³¹Al in the d5/2–s1/2–d3/2 shell model with a surface delta force, spin 7/2

³¹Al is modelled as five protons and ten neutrons outside an inert ¹⁶O core, in the finite basis of the orbits 0d5/2, 1s1/2 and 0d3/2 at ε = 0, 0.9 and 5.1 MeV. They interact only through the surface delta force −4πA δ(Ω₁₂), with all radial integrals set to 1 and A = 0.5 MeV for pairs of isospin 0 and 0.7 MeV for isospin 1. Bound E, the lowest of the 1,188 levels with spin I = 7/2.

Bounds are rounded outwards (lower ones down, upper ones up). Gaps come from the printed numbers, and each set of other percentages is rounded to sum to 100%, counting any unlisted rest.

Diagonal elements of the interaction V, in MeV:
d5/2–d5/2, J = 0…5: −2.10, −0.81, −0.48, −0.46, −0.20, −0.71
d5/2–s1/2, J = 2, 3: −0.40, −1.00 (T = 0) and −0.84, 0 (T = 1)
d5/2–d3/2, J = 1…4: −1.80, −0.71, −0.37, −0.71 (T = 0) and 0, −0.24, 0, −0.80 (T = 1)
s1/2–s1/2, J = 0, 1: −0.70, −0.50
s1/2–d3/2, J = 1, 2: −1.00, −0.60 (T = 0) and 0, −0.56 (T = 1)
d3/2–d3/2, J = 0…3: −1.40, −0.60, −0.28, −0.60
Between J = 0 pairs in d5/2, s1/2, d3/2, V ≈ [−2.10, −1.21, −1.71; −1.21, −0.70, −0.99; −1.71, −0.99, −1.40].

Average over all determinants of protons (d5/2)⁵, neutrons (d5/2)⁶ (s1/2)² (d3/2)². Pair counts times means of the unrounded V, isospin 0 then 1, are 17.5·(−0.643) + 37.5·(−0.420) for d5/2–d5/2, 5·(−0.750) + 17·(−0.350) for d5/2–s1/2, 5·(−0.750) + 17·(−0.350) for d5/2–d3/2, 1·(−0.700) for s1/2–s1/2, 4·(−0.350) for s1/2–d3/2 and 1·(−0.467) for d3/2–d3/2. With Σε = 12, this centroid, taken without regard to spin, is −36.97.

H is the sum over 105 pairs of V + (ε₁ + ε₂)/14, whose lowest eigenvalues, with their (J, T), are at least −3.961 (0, 1), −2.749 (1, 0), −2.180 (2, 1) and −1.625 (3, 0). So E ≥ 105·(−3.961) ≥ −415.91. By Sasaki's bound one pair state holds at most (15 − 1)/2 = 7 pairs, so filling the multiplets gives E ≥ 21·(−3.961) + 21·(−2.749) + 63·(−2.180) ≥ −278.25.

Minimizing ⟨H⟩ over two-body density matrices that obey necessary conditions gives a lower bound. Coupled to good angular momentum, the matrix has 63 entries, with ⟨I²⟩ = 63/4 (which fixes the spin only on average) and ⟨T²⟩ ≥ 35/4. D, Q and G require ⟨O†O⟩ ≥ 0 for O = aa, a†a† and a†a, and T1 and T2 require ⟨O†O + OO†⟩ ≥ 0 for a†a†a† and a†a†a, in blocks labelled by the rank and isospin of O. Where a row's optimum clearly violates a block not yet imposed, one is named. The last row gives up isospin averaging, to fix exactly Z = 5 valence protons.
conditions | blocks, largest size | E ≥ | gap | violated eigenvalue | time
D | 10, 5 | −257.54 | 7667% | G(1, 0): −12 | 30 ms
DQ | 20, 5 | −103.04 | 2226% | G(1, 0): −2.5 | 50 ms
DG | 22, 8 | −49.63 | 346% | Q(1, 0): −0.19 | 80 ms
DQG | 32, 8 | −46.62 | 240% | T2(3/2, 1/2): −0.19 | 0.1 s
+T1 | 45, 22 | −45.48 | 200% | T2(1/2, 1/2): −0.099 | 0.2 s
+T2 | 60, 66 | −43.67 | 136% | – | 1 s
+sharp Z | 64, 130 | −41.27 | 51% | – | 14 s
From above, diagonalization (3,663 states, 0.7 s) gives −39.81. So −41.27 ≤ E ≤ −39.81 MeV, with the lower bound from the +sharp Z row, whose own certificate isn't printed. Gaps to that upper bound are shares of 2.84 MeV, the trial state's gain below the centroid.

In the trial state, the DQG certificate's squares make up its gap of 6.81 MeV (G 77%, Q 19%, D 4%). Of its 12 G blocks, these matter most. Listed, from unrounded values, are the lowest eigenvalue at the DQ optimum, the MeV lost if the block is dropped, its squares' value in the trial state, and the main transitions in its leading square.
block | eigenvalue | loss | value | transitions
(1, 0) | −2.50 | 12 | 0.65 | 74% d3/2→d5/2, 9% d3/2→d3/2, 7% d5/2→d3/2
(2, 0) | −2.45 | 3.4 | 1.15 | 57% d3/2→d5/2, 16% d3/2→s1/2, 7% s1/2→d3/2
(3, 0) | −2.45 | 3.1 | 1.31 | 37% d3/2→d5/2, 30% d5/2→d5/2, 19% s1/2→d5/2
(1, 1) | −0.93 | 0.62 | 1.18 | 63% d3/2→d5/2, 13% s1/2→s1/2, 10% d5/2→d3/2
(2, 1) | −0.55 | 0.30 | 0.96 | 29% s1/2→d5/2, 19% d3/2→d3/2, 19% d3/2→s1/2

The orbits' occupations (uncertified), and the number of pairs in the fullest J = 0 isotriplet:
optimum | d5/2 | s1/2 | d3/2 | pairs
DQ | 8.03 | 2.60 | 4.36 | 22.52
DQG | 9.47 | 2.86 | 2.67 | 2.94
+T1 | 9.31 | 2.73 | 2.96 | 2.96
+T2 | 9.85 | 2.82 | 2.33 | 2.63
diagonalization | 9.85 | 2.85 | 2.31 | 2.14

The lowest level of each of these spins, with the same H, has these two lower bounds and upper bound:
I | DQG | +T2, proton number fixed exactly | E ≤
1/2 | −47.79 | −42.77 | −40.81
3/2 | −47.57 | −42.49 | −40.62
5/2 | −47.18 | −42.01 | −40.92
7/2 | −46.62 | −41.27 | −39.81
9/2 | −45.87 | −40.21 | −38.97
11/2 | −44.95 | −38.80 | −37.25
13/2 | −43.83 | −37.00 | −36.05
These figures can't order I = 1/2, 3/2 or 7/2 against I = 5/2. Above the I = 5/2 level, I = 9/2 lies at 0.71 to 3.04, I = 11/2 lies at 2.12 to 4.76 and I = 13/2 lies at 3.92 to 5.96 MeV.